How much charge puts NaHe¹²⁺'s 1sσ level at −72?

An electron in ℝ³ has H = −½Δ − λ(11/r_A + 2/r_B) in atomic units, with A and B fixed 0.25 apart. 1sσ is the lowest level with axial angular momentum 0. We enclose the coupling λ at which its energy is −72.

Bounds are rounded outwards (lower ones down, upper ones up), and the denominator ⟨P·WP⟩ is rounded down. Gaps come from the printed bounds.

Put ξ = (r_A+r_B)/0.25, η = (r_B−r_A)/0.25 and ψ = e^(−1.5ξ)P(ξ,η). Times 2r_Ar_B, the equation becomes LP = λWP, with W = 3.25ξ + 2.25η ≥ 1 and
LP = −(ξ²−1)(P_ξξ − 3P_ξ) − 2ξ(P_ξ − 1.5P) − (1−η²)(P_ηη − 2.25P) + 2ηP_η.
L is symmetric for the weight e^(−3ξ), under which ξ and η are independent, with ⟨ξ⟩ = 4/3, ⟨ξ²⟩ = 17/9, ⟨η²⟩ = 1/3, ⟨η⁴⟩ = 1/5, ⟨η⁶⟩ = 1/7, ⟨η⁸⟩ = 1/9 and ⟨η¹⁰⟩ = 1/11.

λ is the lowest eigenvalue of this problem, and Temple's bound needs a floor ρ under the second. The values of 1/λ are the eigenvalues of the attraction relative to −½Δ + 72. For one charge Z they are (1/12)Z times 1 (once), 1/2, 1/3, …, from hydrogen's levels at m = 0. By Weyl's inequality, the sum's second is at most A's second plus B's first. So 1/λ₂ ≤ (11/12)(1/2) + (1/6)(1), and ρ = 8/5 will do. Adding the two top ones already gives λ ≥ 12/13.

L acts as
L(1) = 2.25 + 3ξ − 2.25η²,
L(η) = 4.25η + 3ξη − 2.25η³,
L(η²) = −2 + 8.25η² + 3ξη² − 2.25η⁴,
L(η³) = −6η + 14.25η³ + 3ξη³ − 2.25η⁵,
so P = 3 + 4η + 3η² + η³ has LP = 0.75 + 9ξ + 11η + 12ξη + 18η² + 9ξη² + 5.25η³ + 3ξη³ − 6.75η⁴ − 2.25η⁵ and WP = 9.75ξ + 6.75η + 13ξη + 9η² + 9.75ξη² + 6.75η³ + 3.25ξη³ + 2.25η⁴.
Then ⟨P·LP⟩/⟨P·WP⟩ ≈ 140.643/136.892, the mean, is between 1.0273 and 1.0275, so λ ≤ 1.0275. The residual f = LP − 1.03WP is
0.75 − 1.0425ξ + 4.0475η − 1.39ξη + 8.73η² − 1.0425ξη² − 1.7025η³ − 0.3475ξη³ − 9.0675η⁴ − 2.25η⁵.
Averaged over η, f² is about 5.796 − 7.441ξ + 2.883ξ², and its exact coefficients give ⟨f²⟩ ≤ 1.33. The variance is at most ⟨f²/W⟩/⟨P·WP⟩, and W ≥ 1 puts that under 1.33/(1×136.892) ≤ 0.00972. Temple's bound, mean − variance/(ρ − mean), is λ ≥ 1.0273 − 0.00972/(8/5 − 1.0275) ≥ 1.010.

Goerisch's device recovers what W ≥ 1 wastes: for any polynomial w, ⟨f²/W⟩ ≤ 2⟨fw⟩ − ⟨Ww²⟩ + ⟨(f−Ww)²⟩/1. From 1.33 at w = 0, the best w of degrees (0,1) in ξ and η gives 1.30 (λ ≥ 1.0107), (1,2) gives 0.946 (λ ≥ 1.0152), (1,4) gives 0.257 (λ ≥ 1.0240), (2,6) gives 0.235 (λ ≥ 1.0243) and (4,8) gives 0.232 (λ ≥ 1.0243).

At w = 0, dropping any term but the 3 from 3 + 4η + 3η² + η³ leaves only λ ≤ 1.20 without 4η, [0.31, 1.09] without 3η² and [0.92, 1.04] without η³.

Lehmann's method maximizes Temple's bound over all P of given degrees in ξ and η, still with ρ = 8/5. The small w has the same degrees as P, and the large w, which the gap refers to, one more in ξ and two more in η. Each row raises whichever degree turns out to help more.
degrees | λ ≥ (small w) | λ ≥ (large w) | λ ≤ | gap/λ | time
(0,0) | none | 0.667 | 1.270 | 59% | 1 ms
(0,1) | 0.741 | 0.961 | 1.072 | 11% | 2 ms
(0,2) | 0.985 | 1.013 | 1.032 | 1.9% | 3 ms
(0,3) | 1.0187 | 1.0245 | 1.0271 | 0.25% | 4 ms
(0,4) | 1.02297 | 1.02599 | 1.02686 | 0.085% | 6 ms
(1,4) | 1.02620 | 1.02645 | 1.02658 | 0.013% | 20 ms
(1,5) | 1.026395 | 1.026528 | 1.026573 | 0.0044% | 30 ms
(2,5) | 1.0265456 | 1.0265601 | 1.0265664 | 0.00061% | 50 ms
(3,5) | 1.0265582 | 1.0265631 | 1.0265661 | 0.00029% | 0.1 s

By scaling, charges 11 and 2 at the distance 0.25λ have the energy (−72)/λ². By the virial theorem, distance times energy falls as they part, so NaHe¹²⁺ at 0.25 has 1sσ above (−72)/1.026563 ≥ −70.14.